Lower bounds from smaller clusters, for charges (+4, −1, −1, −1) of masses (3, 3, 3, 1) in a plane

Four point charges move in a continuous plane, with H = Σ pᵢ²/2mᵢ + Σᵢ<ⱼ qᵢqⱼ/rᵢⱼ and ħ = 1. Particles 1 to 4 have charges +4, −1, −1, −1 and masses 3, 3, 3, 1. E is the bottom of the spectrum, at zero total momentum, with identical particles symmetric in space. Labels such as 12 name groups of particles. Bound E by splitting H.

Bounds are rounded outwards (lower ones down, upper ones up). Gaps, and percentages of them, come from the printed numbers.

If H is split into pieces, E is at least the sum of their ground energies. An attraction −g/r with kinetic energy νk²/2, where the momentum k is conjugate to the separation, has the ground energy −2g²/ν. An isolated pair has ν = 1/mᵢ + 1/mⱼ:
attracting pairs | g | ν | energy alone
12, 13 | 4 | 2/3 | −48
14 | 4 | 4/3 | −24

Drop the repulsions (23, 24, 34) and divide each particle's kinetic energy equally among its attractions. Rounded down, the pairs get ν₁₂ = ν₁₃ = 4/9; ν₁₄ = 10/9, so E ≥ −2[2 × 16/(4/9) + 16/(10/9)] = −172.80. Better, particle 1 gives 0.5 to 12 and 0.5 to 13. Then ν₁₂ = ν₁₃ = 0.5; ν₁₄ = 1, and E ≥ −2[2 × 16/0.5 + 16/1] = −160.00.

At zero total momentum p₁ can be eliminated, and any combination Σcₙpₙ with cⱼ − cᵢ = 1 (and c₁ = 0) is conjugate to the separation of i and j. A semidefinite program picks
k₁₂ = p₂ + 0.264p₃ + 0.306p₄, ν₁₂ = 0.615
k₁₃ = 0.264p₂ + p₃ + 0.306p₄, ν₁₃ = 0.615
k₁₄ = 0.078p₂ + 0.078p₃ + p₄, ν₁₄ = 1.216
To three decimals, Σνk² is 0.665p₂² + 0.665p₃² + 1.331p₄² + 0.664p₂·p₃ + 0.665p₂·p₄ + 0.665p₃·p₄, and twice the kinetic energy is 0.667p₂² + 0.667p₃² + 1.333p₄² + 0.667p₂·p₃ + 0.667p₂·p₄ + 0.667p₃·p₄. Unrounded, the latter minus the former is positive semidefinite. So E ≥ −2[2 × 16/0.615 + 16/1.216] ≥ −130.39.

A triple can also keep part of a repulsion. Each takes a positive part of the kinetic form, which fixes its three ν (rounded here, with their shares of the isolated values; the rest of each is spent in triples that lack that pair). Its energy is at least inf (hφ)/φ for its Hamiltonian h and any φ > 0 (Barta). Here log φ is a polynomial of 255 terms in compactified distances, and Bernstein expansions verify the infimum. With optimized shares:
123: potential −2.88/r₁₂ − 2.88/r₁₃ + 1/r₂₃, with ν₁₂ = 0.4762 (71%), ν₁₃ = 0.4762 (71%), ν₂₃ = 0.4157 (62%). Its pair 12 alone would have −34.84, and the triple is above −58.799.
124 (and likewise 134): potential −1.12/r₁₂ − 2/r₁₄ + 1/r₂₄, with ν₁₂ = 0.1843 (28%), ν₁₄ = 0.6412 (48%), ν₂₄ = 0.5180 (39%). Its pair 12 alone would have −13.61, and the triple is above −18.351.
So E ≥ −58.799 − 2 × 18.351 ≥ −95.51.

From above, 200 correlated Gaussians give E ≤ −94.17, in ball arithmetic. Relative to that energy:
pieces | E ≥ | gap | seconds
pairs, equal shares | −172.80 | 83% | –
pairs, tuned shares | −160.00 | 70% | –
pairs, mixed momenta | −130.39 | 38% | 0.03
triples | −95.51 | 1.4% | 41
Thus −95.51 ≤ E ≤ −94.17, from the row for triples. Triples close 96% of the gap that pairs leave.

The rest is uncertified. The triples' own trial energies add up to −95.01, so up to about 37% of their gap comes from bounding them, and the rest from the splitting. With the repulsions dropped, the best triples would give about −128. In the Gaussian state the repulsion is 14.0 (23) and 14.1 (24, 34), or 78% of the pairs' gap of 36.22. Each triple's mean in that state exceeds its bound. The last column is the loss, relative to |E|, of the best splitting without that triple and its copies.
triple | mean | excess, over all copies | loss without it
123 | −58.377 | 0.422 | 17%
124 (×2) | −17.897 | 0.908 | 18%

The relaxations' optimal ⟨1/r⟩, beside the Gaussian state's:
pairs | coupling | pairs' optimum | triples' optimum | Gaussians
12, 13 | −4 | 26.0 | 23 | 22.7
14 | −4 | 13.2 | 8.9 | 8.60
23 | +1 | dropped | 14 | 14.0
24, 34 | +1 | dropped | 6.8 | 7.03